Twelve spin-½ bosons on Haldane's sphere at 2l = 6 with V₀ repulsion, total spin 5

N = 12 spin-½ bosons share the 7 orbitals of one Landau level on a sphere, a finite shell with l = 3. That is the value 2l = (1/2) N of the bosonic integer Hall ν = 2 state. With n_m the number of pairs of angular momentum 2l − m (spin triplets for even m, singlets otherwise), and Haldane's pseudopotentials V_m as coefficients,
H = n₀.
Bound the lowest energy E with total spin S = 5.

Bounds are rounded outwards (lower ones down, upper ones up), and the certificate's constant down. Gaps come from the printed numbers.

The 7 numbers n_m ≥ 0 sum to 66, of which S(S + 1)/2 + 3N(N − 2)/8 = 60 are triplets. Spread evenly over the pair states they give 27.86, the mean energy of all 68,068 states with S = S_z = 5. The best S = 5 vector in 3,310 occupation states (0.3 s) gives E ≤ 14.51. Gaps to the upper bound are given as shares of the 13.35 gained below that mean.

Minimizing ⟨H⟩ over mean n_m, under conditions that every state obeys, bounds E from below. The rank-k density multipole has the square G_k = 12 + 2 Σ R_k(m) n_m ≥ 0, where the 6j symbol in R_k(m) = 7(−1)^m{3 3 6−m; 3 3 k} makes it a polynomial in x = (6 − m)(7 − m)/24 − 1: R₁ = x, R₂ = (24 x² + x − 8)/15. The spin density gives G′_k = 36 + 2 (Σ_triplet − 3 Σ_singlet) R_k n_m ≥ 0.
With G₁ alone, the minimum 2.72 has n₀ = 30/11, n₁ = 6 and n₂ = 630/11, where R₁ ≈ 0.750, 0.250, −0.167 and G₁ = 0.
With G₁ and G₂ alone, the minimum 12.07 has n₀ = 930/77, n₁ = 6, n₂ = 414/11 and n₆ = 72/7, where R₂ ≈ 0.417, −0.417, −0.500, 1.000 and G₁ = G₂ = 0.
Each row gives the bound, and the multipole that its minimum violates most (relative to its constant term), both from unrounded n_m.
conditions | E ≥ | gap | worst multipole | time
G_k, k ≤ 1 | 2.72 | 88% | G₂ = −48 | <1 ms
G_k, k ≤ 2 | 12.07 | 18% | all ≥ 0 | 1 ms
all G_k, G′_k | 12.07 | 18% | all ≥ 0 | 2 ms

A rounded certificate for the full linear program subtracts
0.351 G₁ + 0.195 G₂ + 0.325 (triplets − 60)
from H, leaving the constant 12.9480 and pair energies ≥ −0.0140. So E ≥ −66·0.0140 + 12.9480 ≥ 12.02. The best trial state's excess of 2.49 over that sits, by unrounded values, in G₂ (36%), n₄ (27%), n₃ (23%), G₁ (7%) and n₅ (5%), with the other 2% in smaller terms. The unrounded certificate, which isn't printed, proves the stronger 12.07.

In all, 12.07 ≤ E ≤ 14.51, with the lower bound from the unrounded certificate.

The mean n_m at each optimum, and the structure factor from all the unrounded n_m (uncertified):
m | x | spread evenly | linear program | best trial
0 | 0.75 | 27.86 | 12.08 | 14.50
1 | 0.25 | 3.14 | 6.00 | 4.32
2 | −0.17 | 19.29 | 37.64 | 32.33
3 | −0.50 | 2.00 | 0 | 1.35
4 | −0.75 | 10.71 | 0 | 7.30
5 | −0.92 | 0.86 | 0 | 0.33
6 | −1.00 | 2.14 | 10.29 | 5.87
G_k/12 for k = 1, …, 6, linear program: 0, 0, 0.17, 5.62, 0.85, 2.99.
Best trial: 0.04, 0.38, 1.25, 3.91, 1.79, 2.65.

The same conditions, spin by spin:
S | E ≥ | E ≤
0 | 9.11 | 10.77
1 | 9.28 | 11.51
2 | 9.62 | 12.02
3 | 10.13 | 12.47
4 | 10.86 | 13.33
5 | 12.07 | 14.51
6 | 14.02 | 15.31
The ground state must have S ≤ 3. A Zeeman term −B S_z forces S = 6 when B > 3.24, and can't when 0 ≤ B < 0.54.